Borromean windows of AAABB and its parts, in hollow wells

Particles move in the three-dimensional continuum at zero total momentum, with H = Σkᵢpᵢ² + gΣxᵢⱼ v(rᵢⱼ), p = −i∇ and v(r) = −r exp(−r). Here k = ħ²/2m is 1/3 for A and 1 for B, and x is 0.5 for AA, 1 for AB and 0 for BB. Like particles are bosons. For AAA, AAB, ABB, AAAB, AABB and AAABB, numbered as written, bound the critical g above which H has negative spectrum. Which can be bound while none of their parts is?

Bounds are rounded outwards (lower ones down, upper ones up), which can only narrow a proved window. The table's ratios come from the printed bounds, and are also rounded outwards.

Counting nodes at zero energy shows that p² + gv first binds at g₀ ∈ [0.67668, 0.67669]. So a pair binds at g₀(kᵢ + kⱼ)/x, which is in [0.9022, 0.9023] for AA and [0.9022, 0.9023] for AB.
If the kinetic energy T is at least Σaᵢⱼpᵢⱼ², with each pᵢⱼ conjugate to rᵢⱼ, then H ≥ 0 for g ≤ g₀ min(a/x). The naive shares (kᵢ + kⱼ)/(number of bodies − 1) drop each pair's overall motion, and Hall and Post's (kᵢ + kⱼ)(mᵢ + mⱼ)/Σm do not. Better still, take a simplex with squared edges Dᵢⱼ, put (Dⱼₗ − Dᵢₗ)/2Dᵢⱼ of each spectator's pₗ into pᵢⱼ, match T whenever pᵢ = −pⱼ and the rest vanish, and tune D until a is nearly proportional to x. Shares and their equations are exact rationals, used unrounded, and decimals of a/x are rounded down. In the other direction, a trial state has negative energy above g = ⟨T⟩/⟨−Σxv⟩.

AAA. For AA, the naive a/x = 2/3 gives 0.4511, and Hall and Post's 8/9 gives 0.6014. A Gaussian with ⟨r²⟩ ≈ 32.5 has ⟨T⟩ ≤ 0.09241 and ⟨Σxv⟩ ≤ −0.1042, so its energy is negative from g = 0.8869.

AAB. For AA and AB, the naive a/x = (2/3, 2/3) gives 0.4511, and Hall and Post's (8/7, 16/21) gives 0.5155. Edges D₁₂ = 8 and D₁₃ = 11 give p₁₂ = (p₁ − p₂)/2 and p₁₃ = (p₁ − p₃)/2 + (3/22)p₂. Matching needs
a₁₂ + (32/121) a₁₃ = 2/3
(1/4) a₁₂ + (170/121) a₁₃ = 4/3
so T = (106/243) p₁₂² + (847/972) (p₁₃² + p₂₃²). Now a/x ≥ (0.8724, 0.8713), and nothing binds up to 0.5895. A Gaussian with ⟨r²⟩ ≈ (26.5, 34.8) has ⟨T⟩ ≤ 0.1499 and ⟨Σxv⟩ ≤ −0.1720, so its energy is negative from g = 0.8716.

ABB. For AB, the naive a/x = 2/3 gives 0.4511, and Hall and Post's 16/15 gives 0.7217. Edges D₁₂ = 35 and D₂₃ = 61 give p₁₂ = (p₁ − p₂)/2 + (13/35)p₃ and p₂₃ = (p₂ − p₃)/2. Matching needs
1.0165 a₁₂ + (1/4) a₂₃ ≈ 1.333
1.5188 a₁₂ + a₂₃ ≈ 2
so T ≈ 1.309 (p₁₂² + p₁₃²) + 0.01260 p₂₃². Now a/x ≥ 1.308, and nothing binds up to 0.8850. A Gaussian with ⟨r²⟩ ≈ (32.5, 56.7) has ⟨T⟩ ≤ 0.1819 and ⟨Σxv⟩ ≤ −0.1390, so its energy is negative from g = 1.3087.

AAAB. For AA and AB, the naive a/x = (4/9, 4/9) gives 0.3007, and Hall and Post's (4/5, 8/15) gives 0.3608. Edges D₁₂ = 14 and D₁₄ = 19 give p₁₂ = (p₁ − p₂)/2 and p₁₄ = (p₁ − p₄)/2 + (5/38)(p₂ + p₃). Matching needs
(3/2) a₁₂ + 0.2715 a₁₄ ≈ 0.6667
(1/2) a₁₂ + 1.7978 a₁₄ ≈ 1.333
so T ≈ 0.3267 (p₁₂² + p₁₃² + p₂₃²) + 0.6508 (p₁₄² + p₂₄² + p₃₄²). Now a/x ≥ (0.6533, 0.6508), and nothing binds up to 0.4403. A Gaussian with ⟨r²⟩ ≈ (27.8, 36.0) has ⟨T⟩ ≤ 0.2014 and ⟨Σxv⟩ ≤ −0.3091, so its energy is negative from g = 0.6516.

AABB. For AA and AB, the naive a/x = (4/9, 4/9) gives 0.3007, and Hall and Post's (1, 2/3) gives 0.4511. Edges D₁₂ = 14, D₁₃ = 24 and D₃₄ = 38 give p₁₂ = (p₁ − p₂)/2, p₁₃ = (p₁ − p₃)/2 + (5/24)p₂ + (7/24)p₄ and p₃₄ = (p₃ − p₄)/2. Matching needs
a₁₂ + (49/144) a₁₃ = 2/3
(1/4) a₁₂ + (149/96) a₁₃ + (1/4) a₃₄ = 4/3
(361/144) a₁₃ + a₃₄ = 2
so T = (48/121) p₁₂² + (96/121) (p₁₃² + p₁₄² + p₂₃² + p₂₄²) + (4/363) p₃₄². Now a/x ≥ (0.7933, 0.7933), and nothing binds up to 0.5368. A Gaussian with ⟨r²⟩ ≈ (22.1, 35.1, 55.0) has ⟨T⟩ ≤ 0.2443 and ⟨Σxv⟩ ≤ −0.3066, so its energy is negative from g = 0.7969.

AAABB. For AA and AB, the naive a/x = (1/3, 1/3) gives 0.2255, and Hall and Post's (8/11, 16/33) gives 0.3280. Edges D₁₂ = 44, D₁₄ = 71 and D₄₅ = 107 give p₁₂ = (p₁ − p₂)/2, p₁₄ = (p₁ − p₄)/2 + (27/142)(p₂ + p₃) + (18/71)p₅ and p₄₅ = (p₄ − p₅)/2. Matching needs
(3/2) a₁₂ + 0.3841 a₁₄ ≈ 0.6667
(1/2) a₁₂ + 2.0214 a₁₄ + (1/4) a₄₅ ≈ 1.333
3.4068 a₁₄ + a₄₅ ≈ 2
so T ≈ 0.2942 (p₁₂² + p₁₃² + p₂₃²) + 0.5867 (p₁₄² + p₁₅² + p₂₄² + p₂₅² + p₃₄² + p₃₅²) + 0.001365 p₄₅². Now a/x ≥ (0.5884, 0.5866), and nothing binds up to 0.3969. A Gaussian with ⟨r²⟩ ≈ (24.2, 36.4, 53.9) has ⟨T⟩ ≤ 0.2998 and ⟨Σxv⟩ ≤ −0.5090, so its energy is negative from g = 0.5890.

Sums of correlated Gaussians (their number and time in brackets) give upper bounds. A cluster also has negative spectrum once any part of it does, which gives the better upper bound 0.9023 for ABB (from AB). The last column is the critical g relative to the g at which one of the cluster's pairs first binds, so it is at most 1.
cluster | critical g ≥ | ≤, small basis | ≤, large basis | ratio
AAA | 0.6014 | 0.7189 (8, 0.4 s) | 0.7181 (32, 4.8 s) | [0.666, 0.796]
AAB | 0.5895 | 0.7090 (8, 0.2 s) | 0.7052 (32, 2.1 s) | [0.653, 0.782]
ABB | 0.8850 | 0.9041 (8, 0.2 s) | 0.9030 (32, 1.1 s) | [0.980, 1.000]
AAAB | 0.4403 | 0.5630 (6, 0.3 s) | 0.5595 (28, 8.4 s) | [0.487, 0.621]
AABB | 0.5368 | 0.6597 (10, 0.6 s) | 0.6573 (48, 14 s) | [0.594, 0.729]
AAABB | 0.3969 | 0.5134 (6, 1.1 s) | 0.5107 (28, 23 s) | [0.439, 0.567]
AAA is bound with no bound part for 0.7181 < g ≤ 0.9022. AAB is bound with no bound part for 0.7052 < g ≤ 0.9022. For ABB no window below the pair's 0.9022 is proved. AAAB is bound with no bound part for 0.5595 < g ≤ 0.5895. AABB has negative spectrum before any pair does, but AAB is only excluded up to 0.5895, so which of them binds first is undecided. AAABB has negative spectrum before any pair does, but AAAB is only excluded up to 0.4403, so which of them binds first is undecided.